The mixture A₄B₃ in a one-dimensional trap, with contact forces

Four bosons A of mass 2 and three bosons B of mass 1 move in ℝ, each with p²/2m + ½mx² (ħ = ω = 1). A pair at distance r has V = 0.5δ(r) for AA, V = 0.5δ(r) for AB and V = −0.25δ(r) for BB. E is the ground-state energy.

Bounds, including those on the pairs' levels, are rounded outwards (lower ones down, upper ones up). The gap and percentages come from the printed numbers.

The total mass is 8 + 3 = 11. Post's identity makes H − 1/2 a sum of pair terms ½wp² + ½kr² + V, with k = mm′/11 and w = (m + m′)²/(11mm′). For gδ(r) the lowest level is η√(wk), where 2Γ(¾ − η/2)/Γ(¼ − η/2) = −γ and γ = g/(w³k)^¼.
pair | number | k | w | √(wk) | γ | η | level ≥
AA | 6 | 4/11 | 4/11 | 0.3636 | 1.375 | 0.9795 | 0.3561
AB | 12 | 2/11 | 9/22 | 0.27273 | 1.4969 | 1.00331 | 0.2736
BB | 3 | 1/11 | 4/11 | 0.1818 | −0.9723 | −0.3101 | −0.0564
So E ≥ 0.5 + 6 × 0.3561 + 12 × 0.2736 − 3 × 0.0564 = 5.7506.

The internal kinetic energy of A₄ and B₃ can be reshared, since any normalized mix of pᵢ − P/N, pⱼ − P′/N′ and two species' relative momentum is conjugate to r, with P and P′ their total momenta. A share s from N bosons of total mass M gives like pairs w = 4s/M, and n unlike pairs √w = Σ√(s(N − 1)²/Mn) + √((M + M′)²/11MM′n). A gives 0.7 (was 8/11) to AA and 0.3 (was 3/11) to AB; B gives 0.53 (was 8/11) to AB and 0.47 (was 3/11) to BB (10 ms to optimize).
pair | w, rounded down | √(wk) | γ | η | level ≥
AA | 0.7 × 1/2 ≥ 0.35000 | 0.3568 | 1.415 | 0.9876 | 0.3523
AB | [√(0.3 × 3/32) + √(0.53 × 1/9) + √(11/288)]² ≥ 0.36700 | 0.2583 | 1.624 | 1.0261 | 0.2650
BB | 0.47 × 4/3 ≥ 0.62666 | 0.2387 | −0.64642 | 0.0275 | 0.0065
Now E ≥ 0.5 + 6 × 0.3523 + 12 × 0.2650 + 3 × 0.0065 = 5.8133.

From above take exp(−½Σar²), with a = 0.22 for AA, 0.084 for AB and 0.16 for BB. A pair has ⟨r²⟩ = (1/2)R and ⟨δ⟩ = 1/√(πR), where R is its resistance in a network of conductances a. Modes within A have stiffness 4 × 0.22 + 3 × 0.084 = 1.132 and within B have stiffness 4 × 0.084 + 3 × 0.16 = 0.816. Energies are rounded up.
pair | R | (1/4)a(1/m + 1/m′) | (1/4)kR | ⟨V⟩ | all such pairs
AA | 2/1.132 ≈ 1.767 | 0.0550 | 0.1607 | 0.2123 | 2.5680
AB | (3/4)/1.132 + (2/3)/0.816 + 1/1.008 ≈ 2.472 | 0.0315 | 0.1124 | 0.1795 | 3.8808
BB | 2/0.816 ≈ 2.451 | 0.0800 | 0.0558 | −0.0900 | 0.1374
With the centre of mass, E ≤ 7.0862.

So 5.8133 ≤ E ≤ 7.0862. The gap 1.2729 is 34% of the trial state's Σ|⟨V⟩| = 3.70, and resharing closed 5% of Post's. Gaussians of the unrounded widths overshoot the reshared levels by totals of 0.4213 for AA, 0.7683 for AB and 0.0697 for BB, leaving 0.0136 for the trial state's extra kinetic energy and rounding. Repulsion wins, as E is above the free 3.5.

Changing only AB gives:
V for AB | A's share to AB | Post | reshared | upper
−0.5δ(r) | 0.68 | −0.898 | −0.335 | 1.641
0.25δ(r) | 0.22 | 5.150 | 5.248 | 5.955
δ(r) | 0.41 | 6.355 | 6.408 | 9.044